An exotic atom with two p̄, one K⁻, one π⁻ and one μ⁻ around a charge 8

Two p̄, one K⁻, one π⁻ and one μ⁻, with masses rounded to 9, 14/3, 4/3 and 1, move in the continuum around a fixed point charge, with Coulomb forces alone: H = Σ (pᵢ²/(2mᵢ) − 8/rᵢ) + Σ 1/rᵢⱼ. The p̄ are spin-½ fermions. Bound the lowest energy E.

Final and intermediate bounds are rounded outwards (lower ones down, upper ones up). Gaps come from the printed bounds.

1. No repulsion. The 1s orbitals have exponents 72, 112/3, 32/3 and 8 and energies −288, −448/3, −128/3 and −32, so E ≥ −2·288 − 448/3 − 128/3 − 32 = −800.

2. Pair projections. By Cauchy–Schwarz, 1/rᵢⱼ is at least 1/⟨rᵢⱼ⟩ times the projector on both being in 1s. For 1s exponents a and b, ⟨r⟩ = 3/(2a) + 3/(2b) − (3a² + 7ab + 3b²)/(2(a + b)³). With lengths in units of 1/8:
p̄p̄: ⟨r⟩ = 35/(16·9) ≤ 0.2431, and 8/0.2431 ≥ 32.90
p̄K⁻: ⟨r⟩ = 3/18 + 3/(28/3) − (3·9² + 7·9·(14/3) + 3·(14/3)²)/(2·(41/3)³) ≤ 0.3702, and 8/0.3702 ≥ 21.60
p̄π⁻: ⟨r⟩ = 3/18 + 3/(8/3) − (3·9² + 7·9·(4/3) + 3·(4/3)²)/(2·(31/3)³) ≤ 1.142, and 8/1.142 ≥ 7.00
p̄μ⁻: ⟨r⟩ = 3/18 + 3/2 − (3·9² + 7·9 + 3·1²)/(2·10³) ≤ 1.513, and 8/1.513 ≥ 5.28
K⁻π⁻: ⟨r⟩ = 3/(28/3) + 3/(8/3) − (3·(14/3)² + 7·(14/3)·(4/3) + 3·(4/3)²)/(2·6³) ≤ 1.183, and 8/1.183 ≥ 6.76
K⁻μ⁻: ⟨r⟩ = 3/(28/3) + 3/2 − (3·(14/3)² + 7·(14/3) + 3·1²)/(2·(17/3)³) ≤ 1.544, and 8/1.544 ≥ 5.18
π⁻μ⁻: ⟨r⟩ = 3/(8/3) + 3/2 − (3·(4/3)² + 7·(4/3) + 3·1²)/(2·(7/3)³) ≤ 1.930, and 8/1.930 ≥ 4.14
Leaving 1s costs at least 216 for p̄, 112 for K⁻, 32 for π⁻ and 24 for μ⁻. The projectors commute, so it's enough to list the extra energy by how many of each species stay in 1s:
(2, 1, 1, 1): 32.90 + 2·21.60 + 2·7.00 + 2·5.28 + 6.76 + 5.18 + 4.14 = 116.74
(2, 1, 1, 0): 24 + 32.90 + 2·21.60 + 2·7.00 + 6.76 = 120.86
(2, 1, 0, 1): 32 + 32.90 + 2·21.60 + 2·5.28 + 5.18 = 123.84
(2, 1, 0, 0): 32 + 24 + 32.90 + 2·21.60 = 132.1
(2, 0, 1, 1): 112 + 32.90 + 2·7.00 + 2·5.28 + 4.14 = 173.6
(1, 1, 1, 1): 216 + 21.60 + 7.00 + 5.28 + 6.76 + 5.18 + 4.14 = 265.96
In all other cases the excitations alone cost more than the first row. The least is at (2, 1, 1, 1), so E ≥ −800 + 116.74 ≥ −683.3.

3. A trial state. The orbital e^(−ar) has ⟨p²⟩ = a² and ⟨1/r⟩ = a, and repels e^(−br) by ab(a² + 3ab + b²)/(a + b)³. Use e^(−68r) for p̄, e^(−31r) for K⁻, e^(−7r) for π⁻ and e^(−5r) for μ⁻, with opposite spins for the two p̄.
p̄: 68²/18 − 8·68 ≤ −287.1
K⁻: 31²/(28/3) − 8·31 ≤ −145.0
π⁻: 7²/(8/3) − 8·7 ≤ −37.6
μ⁻: 5²/2 − 8·5 = −27.5
p̄p̄: ⟨1/r⟩ = 5·68/8 = 42.5
p̄K⁻: ⟨1/r⟩ = 68·31·(68² + 3·68·31 + 31²)/99³ ≤ 25.88
p̄π⁻: ⟨1/r⟩ = 68·7·(68² + 3·68·7 + 7²)/75³ ≤ 6.89
p̄μ⁻: ⟨1/r⟩ = 68·5·(68² + 3·68·5 + 5²)/73³ ≤ 4.96
K⁻π⁻: ⟨1/r⟩ = 31·7·(31² + 3·31·7 + 7²)/38³ ≤ 6.57
K⁻μ⁻: ⟨1/r⟩ = 31·5·(31² + 3·31·5 + 5²)/36³ ≤ 4.83
π⁻μ⁻: ⟨1/r⟩ = 7·5·(7² + 3·7·5 + 5²)/12³ ≤ 3.63
E ≤ −2·287.1 − 145.0 − 37.6 − 27.5 + 42.5 + 2·25.88 + 2·6.89 + 2·4.96 + 6.57 + 4.83 + 3.63 ≤ −651.3.

Result: −683.3 ≤ E ≤ −651.3. The gap is 21.5% of the trial energy's rise above step 1, 148.7. The trial orbitals correspond to charges of about 7.56 for p̄, 6.64 for K⁻, 5.25 for π⁻ and 5.00 for μ⁻.

Second case. Two p̄, one K⁻, one π⁻ and one μ⁻, with masses rounded to 9, 14/3, 4/3 and 1, move in the continuum around a fixed point charge, with Coulomb forces alone: H = Σ (pᵢ²/(2mᵢ) − 10/rᵢ) + Σ 1/rᵢⱼ.

1. No repulsion. The 1s orbitals have exponents 90, 140/3, 40/3 and 10 and energies −450, −700/3, −200/3 and −50, so E ≥ −2·450 − 700/3 − 200/3 − 50 = −1250.

2. Pair projections. With lengths in units of 1/10:
p̄p̄: ⟨r⟩ = 35/(16·9) ≤ 0.2431, and 10/0.2431 ≥ 41.13
p̄K⁻: ⟨r⟩ = 3/18 + 3/(28/3) − (3·9² + 7·9·(14/3) + 3·(14/3)²)/(2·(41/3)³) ≤ 0.3702, and 10/0.3702 ≥ 27.01
p̄π⁻: ⟨r⟩ = 3/18 + 3/(8/3) − (3·9² + 7·9·(4/3) + 3·(4/3)²)/(2·(31/3)³) ≤ 1.142, and 10/1.142 ≥ 8.75
p̄μ⁻: ⟨r⟩ = 3/18 + 3/2 − (3·9² + 7·9 + 3·1²)/(2·10³) ≤ 1.513, and 10/1.513 ≥ 6.60
K⁻π⁻: ⟨r⟩ = 3/(28/3) + 3/(8/3) − (3·(14/3)² + 7·(14/3)·(4/3) + 3·(4/3)²)/(2·6³) ≤ 1.183, and 10/1.183 ≥ 8.45
K⁻μ⁻: ⟨r⟩ = 3/(28/3) + 3/2 − (3·(14/3)² + 7·(14/3) + 3·1²)/(2·(17/3)³) ≤ 1.544, and 10/1.544 ≥ 6.47
π⁻μ⁻: ⟨r⟩ = 3/(8/3) + 3/2 − (3·(4/3)² + 7·(4/3) + 3·1²)/(2·(7/3)³) ≤ 1.930, and 10/1.930 ≥ 5.18
Leaving 1s costs at least 337.5 for p̄, 175 for K⁻, 50 for π⁻ and 37.5 for μ⁻.
(2, 1, 1, 1): 41.13 + 2·27.01 + 2·8.75 + 2·6.60 + 8.45 + 6.47 + 5.18 = 145.95
(2, 1, 1, 0): 37.5 + 41.13 + 2·27.01 + 2·8.75 + 8.45 = 158.6
(2, 1, 0, 1): 50 + 41.13 + 2·27.01 + 2·6.60 + 6.47 = 164.82
(2, 1, 0, 0): 50 + 37.5 + 41.13 + 2·27.01 = 182.65
(2, 0, 1, 1): 175 + 41.13 + 2·8.75 + 2·6.60 + 5.18 = 252.01
(1, 1, 1, 1): 337.5 + 27.01 + 8.75 + 6.60 + 8.45 + 6.47 + 5.18 = 399.96
In all other cases the excitations alone cost more than the first row. The least is at (2, 1, 1, 1), so E ≥ −1250 + 145.95 ≥ −1104.1.

3. A trial state. Use e^(−86r) for p̄, e^(−40r) for K⁻, e^(−9r) for π⁻ and e^(−7r) for μ⁻, with opposite spins for the two p̄.
p̄: 86²/18 − 10·86 ≤ −449.1
K⁻: 40²/(28/3) − 10·40 ≤ −228.5
π⁻: 9²/(8/3) − 10·9 ≤ −59.6
μ⁻: 7²/2 − 10·7 = −45.5
p̄p̄: ⟨1/r⟩ = 5·86/8 = 53.75
p̄K⁻: ⟨1/r⟩ = 86·40·(86² + 3·86·40 + 40²)/126³ ≤ 33.22
p̄π⁻: ⟨1/r⟩ = 86·9·(86² + 3·86·9 + 9²)/95³ ≤ 8.85
p̄μ⁻: ⟨1/r⟩ = 86·7·(86² + 3·86·7 + 7²)/93³ ≤ 6.93
K⁻π⁻: ⟨1/r⟩ = 40·9·(40² + 3·40·9 + 9²)/49³ ≤ 8.45
K⁻μ⁻: ⟨1/r⟩ = 40·7·(40² + 3·40·7 + 7²)/47³ ≤ 6.72
π⁻μ⁻: ⟨1/r⟩ = 9·7·(9² + 3·9·7 + 7²)/16³ ≤ 4.91
E ≤ −2·449.1 − 228.5 − 59.6 − 45.5 + 53.75 + 2·33.22 + 2·8.85 + 2·6.93 + 8.45 + 6.72 + 4.91 ≤ −1059.9.

Result: −1104.1 ≤ E ≤ −1059.9. The gap is 23.3% of the trial energy's rise above step 1, 190.1. The trial orbitals correspond to charges of about 9.56 for p̄, 8.57 for K⁻, 6.75 for π⁻ and 7.00 for μ⁻.

Third case. Two p̄, one K⁻, one π⁻ and one μ⁻, with masses rounded to 9, 14/3, 4/3 and 1, move in the continuum around a fixed point charge, with Coulomb forces alone: H = Σ (pᵢ²/(2mᵢ) − 12/rᵢ) + Σ 1/rᵢⱼ.

1. No repulsion. The 1s orbitals have exponents 108, 56, 16 and 12 and energies −648, −336, −96 and −72, so E ≥ −2·648 − 336 − 96 − 72 = −1800.

2. Pair projections. With lengths in units of 1/12:
p̄p̄: ⟨r⟩ = 35/(16·9) ≤ 0.2431, and 12/0.2431 ≥ 49.36
p̄K⁻: ⟨r⟩ = 3/18 + 3/(28/3) − (3·9² + 7·9·(14/3) + 3·(14/3)²)/(2·(41/3)³) ≤ 0.3702, and 12/0.3702 ≥ 32.41
p̄π⁻: ⟨r⟩ = 3/18 + 3/(8/3) − (3·9² + 7·9·(4/3) + 3·(4/3)²)/(2·(31/3)³) ≤ 1.142, and 12/1.142 ≥ 10.50
p̄μ⁻: ⟨r⟩ = 3/18 + 3/2 − (3·9² + 7·9 + 3·1²)/(2·10³) ≤ 1.513, and 12/1.513 ≥ 7.93
K⁻π⁻: ⟨r⟩ = 3/(28/3) + 3/(8/3) − (3·(14/3)² + 7·(14/3)·(4/3) + 3·(4/3)²)/(2·6³) ≤ 1.183, and 12/1.183 ≥ 10.14
K⁻μ⁻: ⟨r⟩ = 3/(28/3) + 3/2 − (3·(14/3)² + 7·(14/3) + 3·1²)/(2·(17/3)³) ≤ 1.544, and 12/1.544 ≥ 7.77
π⁻μ⁻: ⟨r⟩ = 3/(8/3) + 3/2 − (3·(4/3)² + 7·(4/3) + 3·1²)/(2·(7/3)³) ≤ 1.930, and 12/1.930 ≥ 6.21
Leaving 1s costs at least 486 for p̄, 252 for K⁻, 72 for π⁻ and 54 for μ⁻.
(2, 1, 1, 1): 49.36 + 2·32.41 + 2·10.50 + 2·7.93 + 10.14 + 7.77 + 6.21 = 175.16
(2, 1, 1, 0): 54 + 49.36 + 2·32.41 + 2·10.50 + 10.14 = 199.32
(2, 1, 0, 1): 72 + 49.36 + 2·32.41 + 2·7.93 + 7.77 = 209.81
(2, 1, 0, 0): 72 + 54 + 49.36 + 2·32.41 = 240.18
(2, 0, 1, 1): 252 + 49.36 + 2·10.50 + 2·7.93 + 6.21 = 344.43
(1, 1, 1, 1): 486 + 32.41 + 10.50 + 7.93 + 10.14 + 7.77 + 6.21 = 560.96
In all other cases the excitations alone cost more than the first row. The least is at (2, 1, 1, 1), so E ≥ −1800 + 175.16 ≥ −1624.9.

3. A trial state. Use e^(−104r) for p̄, e^(−50r) for K⁻, e^(−12r) for π⁻ and e^(−9r) for μ⁻, with opposite spins for the two p̄.
p̄: 104²/18 − 12·104 ≤ −647.1
K⁻: 50²/(28/3) − 12·50 ≤ −332.1
π⁻: 12²/(8/3) − 12·12 = −90
μ⁻: 9²/2 − 12·9 = −67.5
p̄p̄: ⟨1/r⟩ = 5·104/8 = 65
p̄K⁻: ⟨1/r⟩ = 104·50·(104² + 3·104·50 + 50²)/154³ ≤ 41.17
p̄π⁻: ⟨1/r⟩ = 104·12·(104² + 3·104·12 + 12²)/116³ ≤ 11.76
p̄μ⁻: ⟨1/r⟩ = 104·9·(104² + 3·104·9 + 9²)/113³ ≤ 8.90
K⁻π⁻: ⟨1/r⟩ = 50·12·(50² + 3·50·12 + 12²)/62³ ≤ 11.19
K⁻μ⁻: ⟨1/r⟩ = 50·9·(50² + 3·50·9 + 9²)/59³ ≤ 8.62
π⁻μ⁻: ⟨1/r⟩ = 12·9·(12² + 3·12·9 + 9²)/21³ ≤ 6.41
E ≤ −2·647.1 − 332.1 − 90 − 67.5 + 65 + 2·41.17 + 2·11.76 + 2·8.90 + 11.19 + 8.62 + 6.41 ≤ −1568.9.

Result: −1624.9 ≤ E ≤ −1568.9. The gap is 24.2% of the trial energy's rise above step 1, 231.1. The trial orbitals correspond to charges of about 11.6 for p̄, 10.7 for K⁻, 9.00 for π⁻ and 9.00 for μ⁻.